Casimir inequalities for the spin-(1, 1, ½) Heisenberg triangular tube

Each cell n ∈ ℤ has spins aₙ, bₙ and cₙ of lengths 1, 1 and ½ (ħ = 1), and

H = Σₙ [4 (aₙ·aₙ₊₁ + bₙ·bₙ₊₁ + cₙ·cₙ₊₁) + aₙ·bₙ + bₙ·cₙ + aₙ·cₙ].

Bound the ground-state energy per cell, e, in exact rationals by adding angular momenta.

Bounds and percentage ranges are rounded outwards (lower ends down, upper ends up), but a fraction's decimal after ≈ is rounded to the nearest. The gap and percentages come from the printed bounds.

Averaged over n, let x = ⟨aₙ·aₙ₊₁ + bₙ·bₙ₊₁⟩/2, y = ⟨cₙ·cₙ₊₁⟩, z = ⟨aₙ·bₙ⟩ and u = ⟨aₙ·cₙ + bₙ·cₙ⟩/2, so that e = 8x + 4y + z + 2u. A block here is two groups of spins, with one coupling inside each and one between them. The pairs in a group of total length A add up to [A(A + 1) − Σs(s + 1)]/2, and groups of lengths A ≥ B have a scalar product in [−B(A + 1), AB]. A block's lowest level, averaged over its images under the lattice's symmetries, is a linear inequality on the means, and a linear program combines these.

Single bonds give x ≥ −2, y ≥ −3/4, z ≥ −2 and u ≥ −1, so e ≥ −16 − 3 − 2 − 2 = −23.

Blocks of three spins:
- a₂·(a₁ + a₃) ≥ −1×(2 + 1), so x ≥ −3/2 (the last optimum had −2).
- c₂·(c₁ + c₃) ≥ −½×(1 + 1), so y ≥ −1/2 (was −3/4).
- (a₁ + b₁ + c₁)² ≥ 3/4 (spin ½ or more) puts its three pairs' sum at or above (3/4 − 2×2 − 3/4)/2, so z + 2u ≥ −2 (was −4).
Then e = 8x + 4y + (z + 2u) ≥ −12 − 2 − 2 = −16. An optimal point is x = −3/2, y = −1/2, z = −3/2, u = −1/4. Such blocks of four, five or six gain nothing in x, y, z and u alone.

Bring in the uncoupled p = ⟨aₙ·cₙ₊₁ + bₙ·cₙ₊₁ + cₙ·aₙ₊₁ + cₙ·bₙ₊₁⟩/4, which must cancel in the end:
- a₂·(a₁ + b₂ + a₃) ≥ −1×(3 + 1), so 2x + z ≥ −4 (was −9/2).
- With a₂ + c₂ of length ½ or 3/2, 3 (a₂ + c₂)·(a₁ + b₂ + a₃) + 8 a₂·c₂ is at least −6 − 8 = −14 or −18 + 4 = −14, so 6x + 3z + 11u + 6p ≥ −14.
- With a₂ + b₂ of length 0, 1 or 2, −2 c₁·(a₂ + b₂) + a₂·b₂ is at least 0 − 2 = −2, −1 − 1 = −2 or −2 + 1 = −1, so z − 4p ≥ −2.
Then e = (72/11)x + (2/11)(2x + z) + (2/11)(6x + 3z + 11u + 6p) + 4y + (3/11)(z − 4p) ≥ −108/11 − 8/11 − 28/11 − 2 − 6/11 = −172/11 ≈ −15.6364. An optimal point is x = −3/2, y = −1/2, z = −1, u = −7/22, p = 1/4.

Bring in the uncoupled q = ⟨aₙ·bₙ₊₁ + bₙ·aₙ₊₁⟩/2 and r = ⟨aₙ·aₙ₊₂ + bₙ·bₙ₊₂⟩/2, which must cancel in the end:
- With a₁ + b₂ + c₂ + a₃ of length ½, 3/2, 5/2 or 7/2, 7 a₂·(a₁ + b₂ + c₂ + a₃) + 2 (a₁·b₂ + a₁·c₂ + a₁·a₃ + b₂·c₂ + b₂·a₃ + c₂·a₃) is at least −7 − 6 = −13, −35/2 − 3 = −41/2, −49/2 + 2 = −45/2 or −63/2 + 9 = −45/2, so 14x + 7z + 9u + 4p + 4q + 2r ≥ −45/2.
- With a₁ + c₂ + a₃ of length ½, 3/2 or 5/2, 5 a₂·(a₁ + c₂ + a₃) + 2 (a₁·c₂ + a₁·a₃ + c₂·a₃) is at least −5 − 4 = −9, −25/2 − 1 = −27/2 or −35/2 + 4 = −27/2, so 10x + 5u + 4p + 2r ≥ −27/2.
- With a₂ + b₂ of length 0, 1 or 2, −4 c₁·(a₂ + b₂) + a₂·b₂ is at least 0 − 2 = −2, −2 − 1 = −3 or −4 + 1 = −3, so z − 8p ≥ −3.
- With b₁ + c₁ of length ½ or 3/2, −3 a₂·(b₁ + c₁) + 2 b₁·c₁ is at least −3/2 − 2 = −7/2 or −9/2 + 1 = −7/2, so 2u − 3p − 3q ≥ −7/2.
- a₁·a₃ ≤ 1×1, so r ≤ 1.
Then e = (132/25)x + (24/175)(14x + 7z + 9u + 4p + 4q + 2r) + (2/25)(10x + 5u + 4p + 2r) + 4y + (1/25)(z − 8p) + (32/175)(2u − 3p − 3q) − (76/175)r ≥ −198/25 − 108/35 − 27/25 − 2 − 3/25 − 16/25 − 76/175 = −382/25 = −15.28. An optimal point is x = −3/2, y = −1/2, z = −3/5, u = −17/50, p = 3/10, q = 16/25, r = 1.

All two-group blocks of up to six among seven consecutive spins (ordered a₁, b₁, c₁, a₂, …), with 10 unknowns, give e ≥ −290/19 ≈ −15.2632 from 8 inequalities, a separate certificate that is not printed. The uncoupled p, q and r were picked with hindsight, by trying subsets of the means in this program's certificate.

From above, take products of blocks in which two groups at full length are coupled to their least total spin. The projection theorem gives the moments, and a bond between blocks has their product. Periods of 1, 2 and 3 cells were searched.
- Single spins, repeated every two cells: point a₁, c₁, b₂ up and b₁, a₂, c₂ down. Then x = −1, y = −1/4, z = −1 and u = (−2×1/2 + 2×1/2)/4 = 0, so e ≤ −10.
- Pairs, repeated every two cells: couple c₁ with c₂ to a singlet, so that ⟨c₁·c₂⟩ = −3/4; point a₁, b₂ up and b₁, a₂ down. Then x = −1, y = (−3/4 + 0)/2 = −3/8, z = −1 and u = 0, so e ≤ −21/2 = −10.5.
- Up to four spins: nothing lower was found.

Numerically, weighted clusters of 9 spins certify e ≥ −14.643 (0.2 s for the best cluster tried), and a matrix-product state of bond dimension 32 certifies e ≤ −13.497 (1 s). The gap between the rational bounds −290/19 (from all two-group blocks) and −21/2 is 4.76, about 35% of |e| ≈ 13.497. By the numerical bounds, the rational lower bound's own error is 13 to 38% of that gap.

The matrix-product state has x = −1.3528, y = −0.4276, z = −0.7400, u = −0.1122, p = 0.0907, q = 0.6547 and r = 0.7970 (uncertified). Its excess over −382/25, which includes its own error, is the sum of each inequality's slack times its multiplier:

inequality | slack | multiplier | product
x ≥ −3/2 | 0.1472 | 132/25 | 0.7772
14x + 7z + 9u + 4p + 4q + 2r ≥ −45/2 | 1.9466 | 24/175 | 0.2670
10x + 5u + 4p + 2r ≥ −27/2 | 1.3678 | 2/25 | 0.1094
y ≥ −1/2 | 0.0724 | 4 | 0.2896
z − 8p ≥ −3 | 1.5344 | 1/25 | 0.0614
2u − 3p − 3q ≥ −7/2 | 1.0394 | 32/175 | 0.1901
r ≤ 1 | 0.2030 | 76/175 | 0.0882

These products, from the rounded means, add up to 1.7829.